A Delsarte–Yudin test of the axes through an eigenspace embedding of the U3(3) graph as a ground state of exp(−4r²) on ℝP²⁰

N = 36 undirected axes in ℝ²¹ act as classical particles. Two at an angle θ have the distance r = sin θ. The energy E sums exp(−4r²) over all 630 pairs, and E₀ is its minimum. The candidate is the axes through the vertices of the U3(3) graph, which is distance-regular with intersection array {14, 9; 1, 6}, projected on the eigenspace 2 of its adjacency matrix and normalized.

Bounds are rounded outwards (lower ones down, upper ones up).

A vertex has 14, 21 others at graph distances 1, 2. The eigenvalue equation for the inner products t_i at distance i reads 14t₁ = 2, 1 + 4t₁ + 9t₂ = 2t₁, so they are 1/7, −1/7. Their squares sum to 12/7 over all vertices, which confirms the dimension 36/(12/7) = 21. For axes these inner products are squared.

With t = cos²θ, a pair has f(t) = exp(4t − 4). The zonal polynomials of ℝP²⁰ are P₁ = (21t − 1)/20, P₂ = (575t² − 138t + 3)/440, P₃ = (1305t³ − 675t² + 75t − 1)/704, … Decimals are calculated from unrounded values, and then rounded.
t | partners n | f | P₁ | P₂ | P₃
1/49 | 35 | 0.019873515 | −1/35 | 127/132055 | 479/1294139
So E/N = ½ Σ n f = 0.34778651. The candidate's structure factors S_k = 1 + Σ n P_k are S₁ = 0, S₂ = 3900/3773, S₃ = 187272/184877, so it's a 1-design. Any configuration's S_k are sums of squares, and for h = Σ c_k P_k,
2E/N = 36c₀ − h(1) + Σ n (f − h) + Σ_(k≥1) c_k S_k.
A bound needs h ≤ f and c₁, c₂, … ≥ 0.

Equality needs h to touch f at the candidate's value of t, tangentially. That takes degree 1, which the design's strength covers. At t = 1/49, f = 0.019873515 and f′ = 0.079494059, so the tangent is h = 0.022036618 + 0.075708628 P₁. The slack f − h = (t − 1/49)² f⁽²⁾(ξ)/2 is nonnegative, like every derivative of f.

Hence E₀/N ≥ (36c₀ − h(1))/2 ≈ (36 × 0.022036618 − 0.097745246)/2. Both slack sums vanish exactly on the candidate, so it is a ground state, and 0.3477865 ≤ E₀/N ≤ 0.3477866. Newton's products have no negative coefficient on P₁, P₂, …, so the proof works for every f with nonnegative derivatives: the candidate is universally optimal in Cohn and Kumar's sense.